Rotating before bounding: eight Pauli strings on four qubits

Each site has a spin ½ with Pauli matrices X, Y, Z, and a string is a product of these. Enclose the lowest eigenvalue E₀ of
  (a) H = −Z₁ + X₁Z₂ − X₁Z₄ − Z₁Z₄ + X₂Z₃ + Z₂Z₃ − X₂X₄ + Z₃X₄
  (b) H = 2Z₁ − 2X₁Z₂ + X₁Z₄ + 2Z₁Z₄ + 2X₂Z₃ − Z₂Z₃ − X₂X₄ + Z₃X₄

Bounds, including intermediate ones, are rounded outwards (lower ones down, upper ones up). Percentages come from the rounded numbers as printed.

(a) A sum Σ aP of mutually anticommuting strings squares to Σ a², so it is at least −√(Σ a²). Splitting the terms into such groups,
  X₁Z₂ + X₂Z₃ ≥ −√(1 + 1) = −√2
  Z₂Z₃ − X₂X₄ ≥ −√(1 + 1) = −√2
  Z₃X₄ − X₁Z₄ − Z₁Z₄ ≥ −√(1 + 1 + 1) = −√3
  −Z₁ ≥ −1
and E₀ ≥ −1 − 2√2 − √3 ≥ −5.5605.

A unitary U = exp(iθG/2) keeps the spectrum but changes this bound, so G and θ can be chosen to improve it. A string P that anticommutes with G becomes U†PU = cP + i·sPG, where c = cos θ and s = sin θ. G = Z₁Z₃Y₄ with c = 0.6, s = −0.8 sends
  X₁Z₂ → 0.6X₁Z₂ − 0.8Y₁Z₂Z₃Y₄, −Z₁Z₄ → −0.6Z₁Z₄ + 0.8Z₃X₄, −X₂X₄ → −0.6X₂X₄ − 0.8Z₁X₂Z₃Z₄, Z₃X₄ → 0.6Z₃X₄ + 0.8Z₁Z₄
and gives H′ = −Z₁ + 0.6X₁Z₂ − 0.8Y₁Z₂Z₃Y₄ − X₁Z₄ + 0.2Z₁Z₄ + 1.4Z₃X₄ + X₂Z₃ + Z₂Z₃ − 0.6X₂X₄ − 0.8Z₁X₂Z₃Z₄.
G = Y₂Z₃X₄ with c = 0.96, s = 0.28 sends
  0.6X₁Z₂ → 0.576X₁Z₂ + 0.168X₁X₂Z₃X₄, −X₁Z₄ → −0.96X₁Z₄ + 0.28X₁Y₂Z₃Y₄, 0.2Z₁Z₄ → 0.192Z₁Z₄ − 0.056Z₁Y₂Z₃Y₄, X₂Z₃ → 0.96X₂Z₃ − 0.28Z₂X₄, Z₂Z₃ → 0.96Z₂Z₃ + 0.28X₂X₄, −0.6X₂X₄ → −0.576X₂X₄ + 0.168Z₂Z₃
and gives H″ = −Z₁ + 0.576X₁Z₂ + 0.168X₁X₂Z₃X₄ − 0.8Y₁Z₂Z₃Y₄ − 0.96X₁Z₄ + 0.28X₁Y₂Z₃Y₄ + 0.192Z₁Z₄ − 0.056Z₁Y₂Z₃Y₄ + 1.4Z₃X₄ + 0.96X₂Z₃ − 0.28Z₂X₄ + 1.128Z₂Z₃ − 0.296X₂X₄ − 0.8Z₁X₂Z₃Z₄.

Grouping again,
  −Z₁ + 0.576X₁Z₂ + 0.168X₁X₂Z₃X₄ − 0.8Y₁Z₂Z₃Y₄ ≥ −1.415
  0.96X₂Z₃ + 1.128Z₂Z₃ − 0.056Z₁Y₂Z₃Y₄ ≥ −1.483
  −0.296X₂X₄ − 0.28Z₂X₄ + 0.192Z₁Z₄ ≥ −0.451
  1.4Z₃X₄ − 0.96X₁Z₄ − 0.8Z₁X₂Z₃Z₄ + 0.28X₁Y₂Z₃Y₄ ≥ −1.898
so E₀ ≥ −5.247.

For an upper bound, use the original H and take these blocks side by side (unnormalized, with Z = 1 on ↑):
  6|↑↑⟩ − 3|↑↓⟩ + 2|↓↑⟩ − |↓↓⟩ on sites 1 and 4, with ⟨X₁⟩ = 3/5, ⟨Z₁⟩ = 4/5, ⟨X₄⟩ = −4/5, ⟨X₁Z₄⟩ = 9/25, ⟨Z₁Z₄⟩ = 12/25
  |↑↑⟩ − 2|↓↑⟩ on sites 2 and 3, with ⟨X₂⟩ = ⟨X₂Z₃⟩ = −4/5, ⟨Z₂⟩ = ⟨Z₂Z₃⟩ = −3/5, ⟨Z₃⟩ = 1
A term's mean is the product of its parts' means in the blocks. This gives ⟨H⟩ = −4/5 + (3/5)·(−3/5) − 9/25 − 12/25 − 4/5 − 3/5 − (−4/5)·(−4/5) − 4/5 = −4.84.

Hence −5.247 ≤ E₀ ≤ −4.84, a gap of 8.4% of the trial energy's depth below the spectrum's mean (at 0). Numerically (uncertified) E₀ ≈ −4.9457, so the lower bound has 74% of the slack.

(b) Grouping the terms,
  2Z₁ + X₁Z₄ ≥ −√(4 + 1) = −√5
  −2X₁Z₂ − X₂X₄ + 2Z₁Z₄ ≥ −√(4 + 1 + 4) = −3
  2X₂Z₃ − Z₂Z₃ ≥ −√(4 + 1) = −√5
  Z₃X₄ ≥ −1
and E₀ ≥ −4 − 2√5 ≥ −8.4722.

G = Z₁Z₃Y₄ with c = 0.96, s = −0.28 sends
  −2X₁Z₂ → −1.92X₁Z₂ + 0.56Y₁Z₂Z₃Y₄, 2Z₁Z₄ → 1.92Z₁Z₄ − 0.56Z₃X₄, −X₂X₄ → −0.96X₂X₄ − 0.28Z₁X₂Z₃Z₄, Z₃X₄ → 0.96Z₃X₄ + 0.28Z₁Z₄
and gives H′ = 2Z₁ − 1.92X₁Z₂ + 0.56Y₁Z₂Z₃Y₄ + X₁Z₄ + 2.2Z₁Z₄ + 0.4Z₃X₄ + 2X₂Z₃ − Z₂Z₃ − 0.96X₂X₄ − 0.28Z₁X₂Z₃Z₄.
G = Y₂Z₃X₄ with c = 0.6, s = −0.8 sends
  −1.92X₁Z₂ → −1.152X₁Z₂ + 1.536X₁X₂Z₃X₄, X₁Z₄ → 0.6X₁Z₄ + 0.8X₁Y₂Z₃Y₄, 2.2Z₁Z₄ → 1.32Z₁Z₄ + 1.76Z₁Y₂Z₃Y₄, 2X₂Z₃ → 1.2X₂Z₃ + 1.6Z₂X₄, −Z₂Z₃ → −0.6Z₂Z₃ + 0.8X₂X₄, −0.96X₂X₄ → −0.576X₂X₄ − 0.768Z₂Z₃
and gives H″ = 2Z₁ − 1.152X₁Z₂ + 1.536X₁X₂Z₃X₄ + 0.56Y₁Z₂Z₃Y₄ + 0.6X₁Z₄ + 0.8X₁Y₂Z₃Y₄ + 1.32Z₁Z₄ + 1.76Z₁Y₂Z₃Y₄ + 0.4Z₃X₄ + 1.2X₂Z₃ + 1.6Z₂X₄ − 1.368Z₂Z₃ + 0.224X₂X₄ − 0.28Z₁X₂Z₃Z₄.

Grouping again,
  2Z₁ − 1.152X₁Z₂ + 1.536X₁X₂Z₃X₄ + 0.56Y₁Z₂Z₃Y₄ ≥ −2.829
  1.2X₂Z₃ − 1.368Z₂Z₃ + 0.8X₁Y₂Z₃Y₄ + 1.76Z₁Y₂Z₃Y₄ ≥ −2.655
  0.224X₂X₄ + 1.6Z₂X₄ + 0.6X₁Z₄ + 1.32Z₁Z₄ ≥ −2.171
  0.4Z₃X₄ − 0.28Z₁X₂Z₃Z₄ ≥ −0.489
so E₀ ≥ −8.144.

For an upper bound, use the original H and take these blocks side by side:
  2|↑↑⟩ + |↑↓⟩ − 7|↓↑⟩ − 2|↓↓⟩ on sites 1 and 4, with ⟨X₁⟩ = −16/29, ⟨Z₁⟩ = −24/29, ⟨X₄⟩ = 16/29, ⟨X₁Z₄⟩ = −12/29, ⟨Z₁Z₄⟩ = −21/29
  |↑↓⟩ + 2|↓↓⟩ on sites 2 and 3, with ⟨X₂⟩ = 4/5, ⟨Z₂⟩ = −3/5, ⟨Z₃⟩ = −1, ⟨X₂Z₃⟩ = −4/5, ⟨Z₂Z₃⟩ = 3/5
This gives ⟨H⟩ = 2·(−24/29) − 2·(−16/29)·(−3/5) − 12/29 + 2·(−21/29) + 2·(−4/5) − 3/5 − (4/5)·(16/29) + (−1)·(16/29) = −1069/145 ≤ −7.3724.

Hence −8.144 ≤ E₀ ≤ −7.3724, a gap of 10% of the trial energy's depth below the spectrum's mean (at 0). Numerically E₀ ≈ −7.6008, so the lower bound has 70% of the slack.